Three charges: a lower bound from the local energy, built term by term

Particles 1 and 2 move with masses 1 and 2 and charges −1 and −1, around a fixed particle 3 of charge 4. The distances of 1 and 2 from 3 are a and b, and from each other u. Throughout, ∇² stands for Σ∇ᵢ²/mᵢ and ∇f·∇g for Σ∇ᵢf·∇ᵢg/mᵢ, summed over the moving particles. E is the ground-state energy. In units with ħ = 1, in which the Coulomb energy of unit charges at unit distance is 1,
  H = −∇²/2 + V, with V = −4/a − 4/b + 1/u.
A large variational calculation gives E ≈ −20.9924 (computed), and the continuum starts at −16. The task is to prove a lower bound without a basis set.

The configurations are |a − b| ≤ u ≤ a + b. The cosines of the triangle's angles at 1, 2 and 3 are c₁ = (a² + u² − b²)/(2au), c₂ = (b² + u² − a²)/(2bu) and c = (a² + b² − u²)/(2ab). The lowest state is unique and has no nodes, so it is a function of a, b and u. With Δ = ∇²,
  |∇a|² = 1, |∇b|² = 1/2, |∇u|² = 3/2, ∇a·∇b = 0, ∇a·∇u = c₁, ∇b·∇u = c₂/2, Δa = 2/a, Δb = 1/b, Δu = 3/u.

The local energy of φ = exp(−S) is
  W = Hφ/φ = V + ΔS/2 − |∇S|²/2.
For any state ψ of this form, integration by parts gives ⟨ψ|H − W|ψ⟩ = ∫|∇ψ − ψ∇φ/φ|²/2 ≥ 0, so E ≥ inf W (Barta's inequality). Here S must be finite inside the region. It may have cusps, but no kink across a surface, which would add a delta function to W. W is concave in the coefficients of S, so optimizing them is a convex problem with one constraint for each configuration, and only a few constraints are active. Adding a multiple of f to S changes W at the rate Δf/2 − ∇S·∇f. It can raise the best bound by at most its coefficient times the sum of these rates, weighted by the active constraints' Lagrange multipliers. Limits are for ε → 0⁺. Where W diverges, the constraint is that its leading coefficient is not negative, and the rates are those of that coefficient. The rates use the printed coefficients. Multipliers and optimized values are only computed. The multipliers add up to 1, apart from those where W diverges, and negligible ones are left out. “Proved” means that W ≥ the bound, with its denominators cleared, was verified rigorously for all configurations by Bernstein subdivision. Proved bounds are rounded down, and the gaps and their percentages come from the bounds and E as printed.

Start with S = αa + βb + γu, for which
  W = (α − 4)/a + (β − 8)/(2b) + (3γ + 2)/(2u) − α²/2 − β²/4 − 3γ²/4 − αγc₁ − βγc₂/2.
With γ = 0, β = 8 and α = 4, E ≥ −24 is proved, which leaves a gap of 3.0 to the computed E.
At the optimum, the active constraints are:
  (1) a = 1/ε + 0.2, b = 0.2, u = 1/ε (particle 1 far away, in line on the same side of 3): W → −α²/2 − αγ − β²/4 + βγ/2 − 3γ²/4 + 5β/2 − 20, multiplier 1
  (2) a = ε, b = 0.2 + ε, u = 0.2 (particle 1 at 3, in line on the same side of 3): εW → α − 4, multiplier 4
  (3) a = 0.2 + ε, b = ε, u = 0.2 (particle 2 at 3, in line on the same side of 3): εW → β/2 − 4, multiplier 3
Constraint (1) lies on a = 1/ε + ℓ, b = ℓ, u = 1/ε for some ℓ, where
  W → (β − 8)/(2ℓ) − (α + γ)²/2 − (β − γ)²/4.

Each new term comes from a scan of simple ones, with constants sized from the variational wave function. Every candidate in turn is added, with all the coefficients roughly optimized, and one is picked by how much of the gap it closes, with a penalty for a long Δf. The other candidates shown are sampled afterwards, favouring those that gain, but leaving out any that beat it or nearly tie. Pairs of the candidates shown are tried too, though some may be skipped. A pair is kept only if it looks clearly better than those tried that include the term picked and have no tiny coefficient. The search also tries dropping a term that it added earlier, or changing any constant in it. These tries are reported only when they are adopted.

Round 1. About 190 candidates are tried for a term δf, including these:
  f = (a − b)²/(0.2 + u), Δf = 4(a − b)/(a(0.2 + u)) − 2(a − b)/(b(0.2 + u)) + 3/(0.2 + u) − 3(a − b)²/(u(0.2 + u)²) + 2(a − b)(c₂ − 2c₁)/(0.2 + u)² + 3(a − b)²/(0.2 + u)³.
  f = u/(2 + a + b), Δf = 3/(u(2 + a + b)) − (2c₁ + c₂)/(2 + a + b)² − 2u/(a(2 + a + b)²) − u/(b(2 + a + b)²) + 3u/(2 + a + b)³.
  f = a²/(b + u), Δf = 6/(b + u) − a²/(b(b + u)²) − 3a²/(u(b + u)²) − 4ac₁/(b + u)² + 2a²(2 + c₂)/(b + u)³.
  f = ab/(a + b), Δf = (a⁴ + 2b⁴)/(ab(a + b)³).
One more from the sample is left out, because its weighted sum of rates is unreliable.
With all the coefficients optimized again:
  f | rates at (1), (2), (3) | weighted sum | best δ | bound
  (a − b)²/(0.2 + u) | −5, −1, −0.5 | −11 | no gain (meaning under about 1% of what is left to gain)
  u/(2 + a + b) | 0, −0.041, −0.021 | −0.23 | no gain
  a²/(b + u) | −6.5, 0, −0.5 | −8 | −0.26 | −23.1
  ab/(a + b) | −1.5, 1, 0.5 | 4 | 0.43 | −22.6
Keep ab/(a + b), so that S = αa + βb + γu + δab/(a + b).
With δ = 0.4, γ = 0, β = 7.6 and α = 3.65, E ≥ −22.67 is proved, which leaves a gap of 1.7.
At the optimum, the active constraints are:
  (1) a = 1/ε² + 1/ε, b = 1/ε, u = 1/ε² (both far away, in line on the same side of 3): W → −α²/2 − αγ − β²/4 + βγ/2 − βδ/2 − 3γ²/4 + γδ/2 − δ²/4, multiplier 0.71
  (2) a = 1/ε², b = 1/ε, u = 1/ε² + 1/ε (both far away, in line on opposite sides of 3): W → −α²/2 − αγ − β²/4 − βγ/2 − βδ/2 − 3γ²/4 − γδ/2 − δ²/4, multiplier 0.29
  (3) a = 0.52ε, b = ε, u = 1.52ε (both at 3, in line on opposite sides of 3): the coefficient of 1/ε in W, multiplier 1.9
  (4) a = 1/ε + ε, b = ε, u = 1/ε (particle 2 at 3, particle 1 far away, in line on the same side of 3): εW → β/2 + δ/2 − 4, multiplier 1.1
  (5) a = ε, b = 0.02ε, u = 1.02ε (both at 3, in line on opposite sides of 3): the coefficient of 1/ε in W, multiplier 0.1

Round 2. About 190 candidates are tried for a term ηf, including these:
  f = (b − u)²/(0.2 + b + u), Δf = 2(b − u)/(b(0.2 + b + u)) − 6(b − u)/(u(0.2 + b + u)) + 2(2 − c₂)/(0.2 + b + u) − (b − u)²/(b(0.2 + b + u)²) − 3(b − u)²/(u(0.2 + b + u)²) + 4(b − u)/(0.2 + b + u)² + 2(2 + c₂)(b − u)²/(0.2 + b + u)³.
  f = a²/(0.5 + a), Δf = 6/(0.5 + a) − 6a/(0.5 + a)² + 2a²/(0.5 + a)³.
  f = ab/(0.2 + a + b)², Δf = a/(b(0.2 + a + b)²) + 2b/(a(0.2 + a + b)²) − 4a/(0.2 + a + b)³ − 8b/(0.2 + a + b)³ + 9ab/(0.2 + a + b)⁴.
  f = 1/(2 + b + u), Δf = −1/(b(2 + b + u)²) − 3/(u(2 + b + u)²) + 2(2 + c₂)/(2 + b + u)³.
  f = 1/(2 + a + b), Δf = −2/(a(2 + a + b)²) − 1/(b(2 + a + b)²) + 3/(2 + a + b)³.
  f = (a − b)²/(0.2 + a + b), Δf = 4(a − b)/(a(0.2 + a + b)) − 2(a − b)/(b(0.2 + a + b)) + 3/(0.2 + a + b) − 2(a − b)²/(a(0.2 + a + b)²) − (a − b)²/(b(0.2 + a + b)²) − 2(a − b)/(0.2 + a + b)² + 3(a − b)²/(0.2 + a + b)³.
With all the coefficients optimized again:
  f | rates at (1), (2), (3), (4), (5) | weighted sum | best η | bound
  (b − u)²/(0.2 + b + u) | 12, 4.4, 0, −1.5, 0 | 8.1 | no gain
  a²/(0.5 + a) | −3.7, −3.7, 0, 0, 0 | −3.7 | −0.17 | −22.30
  ab/(0.2 + a + b)² | 0, 0, 0, 0, 0 | 0 | no gain
  1/(2 + b + u) | 0, 0, −0.37, 0, −6.6 | −1.4 | −0.49 | −22.41
  1/(2 + a + b) | 0, 0, −0.61, 0, −6.5 | −1.8 | −1.4 | −21.97
  (a − b)²/(0.2 + a + b) | 8.4, 8.4, 0, −1.5, 0 | 6.8 | no gain
Keep 1/(2 + a + b), so that S = αa + βb + γu + δab/(a + b) + η/(2 + a + b).
With η = −1.4, δ = 0.7, γ = −0.07, β = 7.3 and α = 3.34, E ≥ −22 is proved, which leaves a gap of 1.0.
At the optimum, the active constraints are:
  (1) a = 1.161, b = 0.111, u = 1.05 (in line on the same side of 3): multiplier 0.57
  (2) a = 0.142, b = 0.172, u = 0.314 (in line on opposite sides of 3): multiplier 0.43
  (3) a = 1/ε + ε, b = ε, u = 1/ε (particle 2 at 3, particle 1 far away, in line on the same side of 3): εW → β/2 + δ/2 − 4, multiplier 0.29
  (4) a = ε, b = 1/ε + ε, u = 1/ε (particle 1 at 3, particle 2 far away, in line on the same side of 3): εW → α + δ − 4, multiplier 0.049

Round 3. About 190 candidates are tried for a term ζf, including these:
  f = (a − b)²/(0.2 + u).
  f = (u − a)/(0.2 + b), Δf = −2/(a(0.2 + b)) + 3/(u(0.2 + b)) − (u − a)/(b(0.2 + b)²) − c₂/(0.2 + b)² + (u − a)/(0.2 + b)³.
  f = (u − a)/(0.5 + b), Δf = −2/(a(0.5 + b)) + 3/(u(0.5 + b)) − (u − a)/(b(0.5 + b)²) − c₂/(0.5 + b)² + (u − a)/(0.5 + b)³.
  f = ln(0.2 + a² + u²), Δf = 25(3 + 7a² + 4b² + 5u²)/(1 + 5a² + 5u²)².
  f = (u − a)²/(0.3 + a + u), Δf = −4(u − a)/(a(0.3 + a + u)) + 6(u − a)/(u(0.3 + a + u)) + (5 − 4c₁)/(0.3 + a + u) − 2(u − a)²/(a(0.3 + a + u)²) − 3(u − a)²/(u(0.3 + a + u)²) − 2(u − a)/(0.3 + a + u)² + (5 + 4c₁)(u − a)²/(0.3 + a + u)³.
  f = ab/(1 + a + b + u), Δf = a/(b(1 + a + b + u)) + 2b/(a(1 + a + b + u)) − a(2 + c₂)/(1 + a + b + u)² − 3ab/(u(1 + a + b + u)²) − 2b(2 + c₁)/(1 + a + b + u)² + 2ab(3 + 2c₁ + c₂)/(1 + a + b + u)³.
  f = bu/(a + b + u), Δf = 3b/(u(a + b + u)) + u/(b(a + b + u)) + c₂/(a + b + u) − 2bu/(a(a + b + u)²) − b(6 + 2c₁ + c₂)/(a + b + u)² − u(2 + c₂)/(a + b + u)² + 2bu(3 + 2c₁ + c₂)/(a + b + u)³.
With all the coefficients optimized again:
  f | rates at (1), (2), (3), (4) | weighted sum | best ζ | bound
  (a − b)²/(0.2 + u) | −6.5, 2.6, −1, −2 | −3.0 | −0.20 | −21.49
  (u − a)/(0.2 + b) | 19, −17, 0, 0 | 3.5 | 0.017 | −21.94
  (u − a)/(0.5 + b) | 8.8, −9.5, 0, 0 | 0.93 | 0.048 | −21.94
  ln(0.2 + a² + u²) | −1.2, 0.24, 0, 0 | −0.58 | −0.042 | −21.95
  (u − a)²/(0.3 + a + u) | −0.19, −2.1, 0, −3 | −1.2 | −0.040 | −21.93
  ab/(1 + a + b + u) | 0.071, 0.12, 0.25, 0.5 | 0.19 | 1.5 | −21.77
  bu/(a + b + u) | 0.089, −1.2, 0.25, −0.25 | −0.41 | −0.21 | −21.91
Keep (a − b)²/(0.2 + u), so that S = αa + βb + γu + δab/(a + b) + η/(2 + a + b) + ζ(a − b)²/(0.2 + u).
With ζ = −0.2, η = −1.6, δ = 0.13, γ = −0.22, β = 7.5 and α = 3.48, E ≥ −21.52 is proved, which leaves a gap of 0.53.
At the optimum, the active constraints are:
  (1) a = 0.54, b = 0.128, u = 0.502 (66° apart as seen from 3): multiplier 0.79
  (2) a = 0.155, b = 0.133, u = 0.288 (in line on opposite sides of 3): multiplier 0.21
  (3) a = ε², b = ε + ε², u = ε (both at 3, in line on the same side of 3): ε²W → α + δ − η/4 − 4, multiplier 0.57
  (4) a = 1/ε + ε, b = ε, u = 1/ε (particle 2 at 3, particle 1 far away, in line on the same side of 3): εW → β/2 + δ/2 − ζ − 4, multiplier 0.1
  (5) a = ε + ε², b = ε², u = ε (both at 3, in line on the same side of 3): ε²W → β/2 + δ/2 − η/8 − 4, multiplier 0.067

Round 4. About 190 candidates are tried for a term κf, including these:
  f = (u − a)²/(1 + a + u), Δf = −4(u − a)/(a(1 + a + u)) + 6(u − a)/(u(1 + a + u)) + (5 − 4c₁)/(1 + a + u) − 2(u − a)²/(a(1 + a + u)²) − 3(u − a)²/(u(1 + a + u)²) − 2(u − a)/(1 + a + u)² + (5 + 4c₁)(u − a)²/(1 + a + u)³.
  f = ab/(0.5 + a + b)², Δf = a/(b(0.5 + a + b)²) + 2b/(a(0.5 + a + b)²) − 4a/(0.5 + a + b)³ − 8b/(0.5 + a + b)³ + 9ab/(0.5 + a + b)⁴.
  f = (a − b)²/(0.5 + a + b)², Δf = 4(a − b)/(a(0.5 + a + b)²) − 2(a − b)/(b(0.5 + a + b)²) + 3/(0.5 + a + b)² − 4(a − b)²/(a(0.5 + a + b)³) − 2(a − b)²/(b(0.5 + a + b)³) − 4(a − b)/(0.5 + a + b)³ + 9(a − b)²/(0.5 + a + b)⁴.
  f = (b − u)²/(0.5 + b + u)², Δf = 2(b − u)/(b(0.5 + b + u)²) − 6(b − u)/(u(0.5 + b + u)²) + 2(2 − c₂)/(0.5 + b + u)² − 2(b − u)²/(b(0.5 + b + u)³) − 6(b − u)²/(u(0.5 + b + u)³) + 8(b − u)/(0.5 + b + u)³ + 6(2 + c₂)(b − u)²/(0.5 + b + u)⁴.
With all the coefficients optimized again:
  f | rates at (1), (2), (3), (4), (5) | weighted sum | best κ | bound
  (u − a)²/(1 + a + u) | 0.206, −0.630, 0, 0, 0 | 0.030 | no gain
  ab/(0.5 + a + b)² | −0.38, −0.26, 0, 0, 0 | −0.35 | −0.51 | −21.35
  (a − b)²/(0.5 + a + b)² | 0.52, 2.5, 0, 0, 0 | 0.94 | 0.17 | −21.38
  (b − u)²/(0.5 + b + u)² | 1.5, 0.047, 0, 0, 0 | 1.2 | 0.16 | −21.32
Keep (b − u)²/(0.5 + b + u)², so that S = αa + βb + γu + δab/(a + b) + η/(2 + a + b) + ζ(a − b)²/(0.2 + u) + κ(b − u)²/(0.5 + b + u)².
With κ = 0.17, ζ = −0.23, η = −1.6, δ = 0.12, γ = −0.32, β = 7.571 and α = 3.49, E ≥ −21.33 is proved, which leaves a gap of 0.34.
At the optimum, the active constraints are:
  (1) a = 0.529, b = 0.167, u = 0.482 (65° apart as seen from 3): multiplier 0.64
  (2) a = 0.165, b = 0.116, u = 0.281 (in line on opposite sides of 3): multiplier 0.26
  (3) a = 0.22, b = 0.41, u = 0.35 (59° apart as seen from 3): multiplier 0.06
  (4) a = 1/ε² + 1/ε, b = 1/ε, u = 1/ε² (both far away, in line on the same side of 3): W → −α²/2 − αγ − αζ − β²/4 + βγ/2 − βδ/2 + βζ/2 − 3γ²/4 + γδ/2 − 3γζ/2 − δ²/4 + δζ/2 − 3ζ²/4, multiplier 0.04
  (5) a = 1 + ε, b = ε, u = 1 (particle 2 at 3, in line on the same side of 3): εW → β/2 + δ/2 − 5ζ/6 − η/18 − 20κ/27 − 4, multiplier 1.6
  (6) a = ε², b = ε + ε², u = ε (both at 3, in line on the same side of 3): ε²W → α + δ − η/4 − 4, multiplier 0.28

Round 5. About 180 candidates are tried for a term νf, including these:
  f = ln(0.5 + u), Δf = 3/(u(0.5 + u)) − 3/(2(0.5 + u)²).
  f = ln(0.05 + (u − a)²), Δf = −4(u − a)/(a(0.05 + (u − a)²)) + 6(u − a)/(u(0.05 + (u − a)²)) + (5 − 4c₁)/(0.05 + (u − a)²) + 2(4c₁ − 5)(u − a)²/(0.05 + (u − a)²)².
  f = b²/(0.3 + a + b + u), Δf = 3/(0.3 + a + b + u) − 2b²/(a(0.3 + a + b + u)²) − 3b²/(u(0.3 + a + b + u)²) − b(3 + 2c₂)/(0.3 + a + b + u)² + 2b²(3 + 2c₁ + c₂)/(0.3 + a + b + u)³.
  f = ln(1/200 + (u − a)²), Δf = −4(u − a)/(a(1/200 + (u − a)²)) + 6(u − a)/(u(1/200 + (u − a)²)) + (5 − 4c₁)/(1/200 + (u − a)²) + 2(4c₁ − 5)(u − a)²/(1/200 + (u − a)²)².
With all the coefficients optimized again:
  f | rates at (1), (2), (3), (4), (5), (6) | weighted sum | best ν | bound
  ln(0.5 + u) | −0.17, −3.8, 0.65, 0, 0, 0 | −1.1 | −0.14 | −21.21
  ln(0.05 + (u − a)²) | 6.9, −12, 21, 0, 0, 0 | 2.6 | no gain
  b²/(0.3 + a + b + u) | 0.11, 0.51, −1.3, 0, 0, 0 | 0.13 | 0.12 | −21.31
  ln(1/200 + (u − a)²) | 6.3, −69, −51, 0, 0, 0 | −17 | no gain
Keep ln(0.5 + u), so that S = αa + βb + γu + δab/(a + b) + η/(2 + a + b) + ζ(a − b)²/(0.2 + u) + κ(b − u)²/(0.5 + b + u)² + ν ln(0.5 + u).
With ν = −0.14, κ = 0.14, ζ = −0.22, η = −1.8, δ = 0.14, γ = −0.162, β = 7.51 and α = 3.422, E ≥ −21.22 is proved, which leaves a gap of 0.23.

So far, S = 3.422a + 7.51b − 0.162u + 0.14ab/(a + b) − 1.8/(2 + a + b) − 0.22(a − b)²/(0.2 + u) + 0.14(b − u)²/(0.5 + b + u)² − 0.14 ln(0.5 + u)
gives E ≥ −21.22. The gap is 7.6% of the first one, and 4.6% of the binding energy. Optimized, all the terms give −21.21, and leaving out one that was added earlier would give:
  without ab/(a + b): −21.33
  without 1/(2 + a + b): −22.43
  without (a − b)²/(0.2 + u): −21.64
  without (b − u)²/(0.5 + b + u)²: −21.37

The search went further. Those steps are left out, as each gained little or was not proved, but they did lead to a better bound. The best one proved is E ≥ −21.19, which leaves a gap of 0.20, and comes from
  S = 3.187a + 7.29b − 0.085u + 0.39ab/(a + b) − 3/(2 + a + b) − 0.22(a − b)²/(0.2 + u) + 0.11(b − u)²/(0.5 + b + u)² − 0.2 ln(0.5 + u) − 0.3ab/(0.2 + a + b)².